The lowest band of a two-dimensional electron in a reversing magnetic field

H = −∂²/∂x² + (−i∂/∂y − A(x))² acts in the continuum plane. The field B = A′ is −2 for x < 0, 0 for 0 < x < 1, −0.5 for 1 < x < 1.5 and 1 for x > 1.5, and A(0) = 0. Enclose E, the bottom of the spectrum.

Bounds are rounded outwards (lower ones down, upper ones up), and the least values of G and the parabolas' minima are rounded down. Gaps come from the printed numbers.

Here A = −2x, 0, −½x + 0.5 and x − 1.75 in turn. For ψ = e^(iky)f(x), the potential for f is (A − k)², with lowest level E(k). The commutator of the two velocities gives H ≥ −B ≥ −1. Dropping the field altogether gives 0.

From above, take f = 21 + 8x − 4x² on −1.5 < x < 3.5, and 0 elsewhere.
x | ∫f² | ∫f′² | ∫Af² | ∫A²f²
−1.5 to 0 | 1359/5 | 312 | 4563/20 | 10287/35
0 to 1 | 8423/15 | 64/3 | 0 | 0
1 to 1.5 | 4564/15 | 8/3 | −1801/48 | 521/84
1.5 to 3.5 | 7936/15 | 992/3 | 896/5 | 16048/105
The best k is ⟨A⟩ ≈ 0.2219, with energy 0.4000 + 0.2718 − 0.0492, so E ≤ 0.623.

At k = 0.2, for any continuous F, expanding ∫(f′ + Ff)² ≥ 0 bounds E(k) by the least of G = F′ − F² + (A − 0.2)².
x | F | G | least
below −0.5 | −0.48 + 1.6x | 1.4096 + 2.336x + 1.44x² | 0.462
−0.5 to −0.25 | −0.56 + 1.44x | 1.1664 + 2.4128x + 1.9264x² | 0.441
−0.25 to 0 | −0.62 + 1.2x | 0.8556 + 2.288x + 2.56x² | 0.443
0 to 0.25 | −0.62 + 0.8x | 0.4556 + 0.992x − 0.64x² | 0.455
0.25 to 0.5 | −0.56 + 0.56x | 0.2864 + 0.6272x − 0.3136x² | 0.423
0.5 to 0.75 | −0.52 + 0.48x | 0.2496 + 0.4992x − 0.2304x² | 0.441
0.75 to 1 | −0.49 + 0.44x | 0.2399 + 0.4312x − 0.1936x² | 0.454
1 to 1.25 | −0.45 + 0.4x | 0.2875 + 0.06x + 0.09x² | 0.437
1.25 to 1.5 | −0.35 + 0.32x | 0.2875 − 0.076x + 0.1476x² | 0.423
1.5 to 1.75 | −0.53 + 0.44x | 3.9616 − 3.4336x + 0.8064x² | 0.422
1.75 to 2 | −0.81 + 0.6x | 3.7464 − 2.928x + 0.64x² | 0.450
2 to 2.25 | −0.89 + 0.64x | 3.6504 − 2.7608x + 0.5904x² | 0.427
2.25 to 2.5 | −0.89 + 0.64x | 3.6504 − 2.7608x + 0.5904x² | 0.422
2.5 to 2.75 | −0.89 + 0.64x | 3.6504 − 2.7608x + 0.5904x² | 0.438
2.75 to 3 | −0.67 + 0.56x | 3.9136 − 3.1496x + 0.6864x² | 0.443
above 3 | −1.99 + x | 0.8424 + 0.08x | 1.082
So E(0.2) ≥ 0.422, against an uncertified estimate of 0.508.

Outside −4.25 ≤ k ≤ 4, |A − k| ≥ 4 for 0 ≤ x ≤ 1.5. Any zero of A − k then has 2.5 magnetic lengths of uniform field on each side. Cut out with Neumann ends, that oscillator starts above 0.98|B|, and the potential is higher everywhere else, so E(k) ≥ 0.98. In between, E(k) − k² is a minimum of functions linear in k, so it's concave and lies above its chords. Fine step potentials bound E(k) at each node:
k | E(k) ≥ | parabola below E back to the last node (rounded) | its minimum
−4.25 | 18.747 | – | –
0 | 0.531 | k² − 0.0361k + 0.5310 | 0.531 at 0
0.17 | 0.507 | k² − 0.3112k + 0.5310 | 0.506 at 0.16
0.3 | 0.519 | k² − 0.3777k + 0.5423 | 0.506 at 0.19
1 | 0.857 | k² − 0.8171k + 0.6741 | 0.507 at 0.41
1.7 | 0.993 | k² − 2.5057k + 2.3627 | 0.793 at 1.25
2.5 | 0.999 | k² − 4.19250k + 5.23025 | 0.835 at 2.10
3.2 | 0.999 | k² − 5.7000k + 8.9990 | 0.876 at 2.85
4 | 0.999 | k² − 7.2000k + 13.7990 | 0.839 at 3.60
The weakest stretch, 0.17 to 0.3, gives E ≥ 0.506.

Finite elements at k = 0.173 give E ≤ 0.507792. Adding nodes where the bound is weakest, with each E(k) bounded to five places:
nodes | weakest k | lower | gap/max abs(B) | seconds
2 | 0.95 | −8.3 | 4.4 | 0.8
4 | 0.08 | 0.00 | 0.25 | 1
7 | 3.25 | 0.437 | 0.035 | 2
11 | 0.18 | 0.507724 | 3.4e-5 | 3
With 11 nodes, the parabolas stay above the unrounded upper bound outside [0.14, 0.2], so any minimizing k lies there.

At k = 0.173, ⟨x⟩ ≈ 1.17, ⟨(A − k)²⟩ ≈ 0.178 and E″ ≈ 1.5, and the regions hold 0.0970, 0.3366, 0.2054 and 0.3610 of the state (uncertified). The band dips at least 0.492 below the bulk Landau level 1.